Casimir inequalities for the spin-(½, 1) Heisenberg cross-coupled ladder

Each cell n ∈ ℤ has spins aₙ and bₙ of lengths ½ and 1 (ħ = 1), and

H = Σₙ [4 (aₙ·aₙ₊₁ + bₙ·bₙ₊₁) + aₙ·bₙ + 6 (aₙ·bₙ₊₁ + bₙ·aₙ₊₁)].

Bound the ground-state energy per cell, e, in exact rationals by adding angular momenta.

Bounds and percentage ranges are rounded outwards (lower ends down, upper ends up), but a fraction's decimal after ≈ is rounded to the nearest. The gap and percentages come from the printed bounds.

Averaged over n, let x = ⟨aₙ·aₙ₊₁⟩, y = ⟨bₙ·bₙ₊₁⟩, z = ⟨aₙ·bₙ⟩ and u = ⟨aₙ·bₙ₊₁ + bₙ·aₙ₊₁⟩/2, so that e = 4x + 4y + z + 12u. A block here is two groups of spins, with one coupling inside each and one between them. The pairs in a group of total length A add up to [A(A + 1) − Σs(s + 1)]/2, and groups of lengths A ≥ B have a scalar product in [−B(A + 1), AB]. A block's lowest level, averaged over its images under the lattice's symmetries, is a linear inequality on the means, and a linear program combines these.

Single bonds give x ≥ −3/4, y ≥ −2, z ≥ −1 and u ≥ −1, so e ≥ −3 − 8 − 1 − 12 = −24.

Blocks of three spins:
- a₂·(a₁ + a₃) ≥ −½×(1 + 1), so x ≥ −1/2 (the last optimum had −3/4).
- With a₁ + b₁ of length ½ or 3/2, 3 a₂·(a₁ + b₁) + a₁·b₁ is at least −9/4 − 1 = −13/4 or −15/4 + 1/2 = −13/4, so 3x + z + 3u ≥ −13/4 (was −25/4).
- b₂·(b₁ + b₃) ≥ −1×(2 + 1), so y ≥ −3/2 (was −2).
- a₂·(b₁ + b₃) ≥ −½×(2 + 1), so u ≥ −3/4 (was −1).
Then e = x + (3x + z + 3u) + 4y + 9u ≥ −1/2 − 13/4 − 6 − 27/4 = −33/2 = −16.5. An optimal point is x = −1/2, y = −3/2, z = 1/2, u = −3/4.

Blocks of four spins:
- a₂·(b₁ + a₃ + b₃) ≥ −½×(5/2 + 1), so x + 2u ≥ −7/4 (was −2).
- With a₂ + b₂ of length ½ or 3/2, (b₁ + b₃)·(a₂ + b₂) + 2 a₂·b₂ is at least −3/2 − 2 = −7/2 or −9/2 + 1 = −7/2, so y + z + u ≥ −7/4.
- b₂·(b₁ + a₃ + b₃) ≥ −1×(5/2 + 1), so 2y + u ≥ −7/2 (was −15/4).
Then e = 4(x + 2u) + (y + z + u) + (3/2)(2y + u) + (3/2)u ≥ −7 − 7/4 − 21/4 − 9/8 = −121/8 = −15.125. An optimal point is x = −1/4, y = −11/8, z = 3/8, u = −3/4.

Blocks of five spins:
- With a₂ + b₂ of length ½ or 3/2, 3 (a₂ + b₂)·(b₁ + a₃ + b₃) + 7 a₂·b₂ is at least −21/4 − 7 = −49/4 or −63/4 + 7/2 = −49/4, so 3x + 6y + 7z + 9u ≥ −49/4 (was −105/8).
- b₂·(a₁ + b₁ + a₃ + b₃) ≥ −1×(3 + 1), so y + u ≥ −2 (was −17/8).
Then e = (1/7)(3x + 6y + 7z + 9u) + (25/7)(x + 2u) + (22/7)(y + u) + (3/7)u ≥ −7/4 − 25/4 − 44/7 − 9/28 = −409/28 ≈ −14.6071. An optimal point is x = −1/4, y = −5/4, z = 11/28, u = −3/4.

Blocks of six spins:
- With a₂ + b₂ of length ½ or 3/2, 3 (a₂ + b₂)·(a₁ + b₁ + a₃ + b₃) + 8 a₂·b₂ is at least −6 − 8 = −14 or −18 + 4 = −14, so 3x + 3y + 4z + 6u ≥ −7 (was −52/7).
Then e = (1/4)(3x + 3y + 4z + 6u) + (13/4)(x + 2u) + (13/4)(y + u) + (3/4)u ≥ −7/4 − 91/16 − 13/2 − 9/16 = −29/2 = −14.5. An optimal point is x = −1/4, y = −5/4, z = 1/2, u = −3/4.

All two-group blocks of up to six among seven consecutive spins (ordered a₁, b₁, a₂, …), with 10 unknowns, stay at −29/2.

From above, take products of blocks in which two groups at full length are coupled to their least total spin. The projection theorem gives the moments, and a bond between blocks has their product. Periods of 1, 2, 3 and 4 cells were searched.
- Single spins, repeated every two cells: point a₁, b₁ up and a₂, b₂ down. Then x = −1/4, y = −1, z = 1/2 and u = −1/2, so e ≤ −21/2 = −10.5.
- Pairs: nothing lower was found.
- Up to four spins, repeated every four cells: couple a₁ + b₁ + b₃ (spin 5/2) with a₂ to total spin 2, pointing up, so that, for example, ⟨a₁·a₂⟩ = −7/20, ⟨b₁·a₂⟩ = −7/10, ⟨aᶻ₁⟩ = 7/15, ⟨bᶻ₁⟩ = 14/15 and ⟨aᶻ₂⟩ = −1/3; couple b₂ + a₄ + b₄ (spin 5/2) with a₃ to total spin 2, pointing down, so that, for example, ⟨a₃·a₄⟩ = −7/20, ⟨b₂·a₃⟩ = −7/10, ⟨aᶻ₄⟩ = −7/15, ⟨bᶻ₂⟩ = −14/15 and ⟨aᶻ₃⟩ = 1/3. Then x = (−2×7/20 − 1/9 − 49/225)/4 = −463/1800, y = −196/225, z = (2×1/2 + 2×14/45)/4 = 73/180 and u = (−4×7/10 − 4×98/225)/8 = −511/900, so e ≤ −9829/900 ≈ −10.9211.

Numerically, weighted clusters of 10 spins certify e ≥ −13.761 (3 s for the best cluster tried), and a matrix-product state of bond dimension 32 certifies e ≤ −13.411 (1 s). The gap between the rational bounds −29/2 and −9829/900 is 3.58, about 27% of |e| ≈ 13.411. By the numerical bounds, the rational lower bound's own error is 20 to 31% of that gap.

The matrix-product state has x = −0.2716, y = −1.2038, z = 0.4903 and u = −0.6667 (uncertified). Its excess over −29/2, which includes its own error, is the sum of each inequality's slack times its multiplier:

inequality | slack | multiplier | product
3x + 3y + 4z + 6u ≥ −7 | 0.5348 | 1/4 | 0.1337
x + 2u ≥ −7/4 | 0.1450 | 13/4 | 0.4713
y + u ≥ −2 | 0.1295 | 13/4 | 0.4209
u ≥ −3/4 | 0.0833 | 3/4 | 0.0625

These products, from the rounded means, add up to 1.0884.

With coupling J on the u bonds, e = 4x + 4y + z + 2Ju. Other blocks then matter too:
- a₂·(a₁ + b₂ + a₃) ≥ −½×(2 + 1), so 2x + z ≥ −3/2.
- a₂·(a₁ + b₁ + a₃ + b₃) ≥ −½×(3 + 1), so x + u ≥ −1.
- a₂·(a₁ + b₁ + a₃) ≥ −½×(2 + 1), so 2x + u ≥ −3/2.

J | optimal x, y, z, u | e ≥
0 to 1/2 | −1/2, −3/2, −1/2, 1/4 | −17/2 + (1/2)J
1/2 to 3/4 | −1/2, −3/2, −1/4, 0 | −33/4
3/4 to 4 | −1/2, −3/2, 1/2, −1/2 | −15/2 − J
4 to 16 | −1/4, −5/4, 1/2, −3/4 | −11/2 − (3/2)J